Lower bounds from spin-reflection positivity for the complete graph on 7 sites in the attractive Hubbard model

The seven sites have one orbital each, and the 21 bonds are 1–2–…–7, 1–3, 1–4, 1–5, 1–6, 1–7, 2–4, 2–5, 2–6, 2–7, 3–5, 3–6, 3–7, 4–6, 4–7 and 5–7. The Hamiltonian is H = −t Σ hᵢⱼ + U Σ nᵢ↑nᵢ↓, where hᵢⱼ = Σσ (c†ᵢσ cⱼσ + h.c.) hops along a bond. Here t = −1 and U = −6, so energies are in units of |t|.

E(N) is the lowest energy of this finite lattice model with N electrons. We certify E(6) and its even neighbours.

Bounds are rounded outwards (lower ones down, upper ones up, after a tiny safety margin that can shift even round values), unless marked ≈. Differences and percentages come from the printed numbers.

Every multiplet of 6 electrons has a state with three of each spin. Its amplitudes form a 35×35 matrix W, indexed by the up and down occupations a and b. H acts as L(W) = TW + WT + D∘W, where T is the one-body operator for three spinless fermions, ∘ multiplies entries and D(a, b) = −6a·b. So D is minus a Gram matrix.

Replacing a Hermitian W by |W| can't raise that term and changes no other, so some lowest state has W₀ ⪰ 0 (Lieb). If W ≻ 0 and L(W) ⪰ eW, then E(6) tr(W₀W) = tr(W₀L(W)) ≥ e tr(W₀W). This matrix form of Barta's bound needs only 35×35 factorizations for 1,225 amplitudes. The one-electron levels are −1 (six times) and 6. W = 1 has L(W) = 2T − 18, so the lowest three give e ≈ 2×(−3.000) − 18 = −24.000. The best determinant found gives −20.92944 and a converged Lanczos vector −21.99999. Errors below are measured from the latter, as shares of the correlation energy between the two, 1.07055.

The matrix exp(−βT) is a number-projected BCS state, and multiplying its entries by exp(−gD), a Gutzwiller factor, keeps it positive. With tr W² = 1 and δ = 10⁻⁷ added to the diagonal, the largest e and the Rayleigh quotient bracket E(6) (a dash is below −100):

β | g = 0 | g = 0.05 | g = 0.1 | g = 0.2 | g = 0.3
0.15 | [−22.33, −21.82] | [−22.67, −21.33] | [−22.96, −20.7] | [−23.4, −19.6] | [−23.7, −18.9]
0.3 | [−35, −21.88] | [−22.15, −21.963] | [−22.51, −21.60] | [−23.1, −20.4] | [−23.5, −19.4]
0.4 | [−63, −21.69] | [−22.0025, −21.9999] | [−22.39, −21.77] | [−22.99, −20.6] | [−23.4, −19.6]
0.7 | [–, −21.46] | [−26.4, −21.973] | [−22.27, −21.88] | [−22.91, −20.8] | [−23.4, −19.7]
1.5 | [–, −21.42] | [−27.2, −21.964] | [−22.26, −21.89] | [−22.90, −20.8] | [−23.4, −19.7]
3 | [–, −21.42] | [−27.2, −21.964] | [−22.26, −21.89] | [−22.90, −20.8] | [−23.4, −19.7]

The best lower bound here, at β = 0.4 and g = 0.05, errs by 0.23%, and the best upper bound, at the same point, by 0.0084%.

After 2 Lanczos steps, W's eigenvalues begin 0.220, 0.220, 0.220, 0.220 and 0.220. With δ = 10⁻⁷ it proves −22.00001 ≤ E(6) ≤ −21.99999, in <0.01 s. Other sectors go the same way.

N | size of W | free electrons | E(N) ≥ | E(N) ≤ | E(N) − E(N − 2)
2 | 7 | −2.000 | −7.3809 | −7.3808 | –
4 | 21 | −4.000 | −14.7178 | −14.7177 | [−7.3370, −7.3368]
6 | 35 | −6.000 | −22.0001 | −21.9999 | [−7.2824, −7.2821]
8 | 35 | −8.000 | −29.2112 | −29.2111 | [−7.2113, −7.2110]
10 | 21 | −10.000 | −36.3246 | −36.3245 | [−7.1135, −7.1133]

So at N = 6 the next pair costs 0.0708 to 0.0714 more than the last, against 0.000 for free electrons.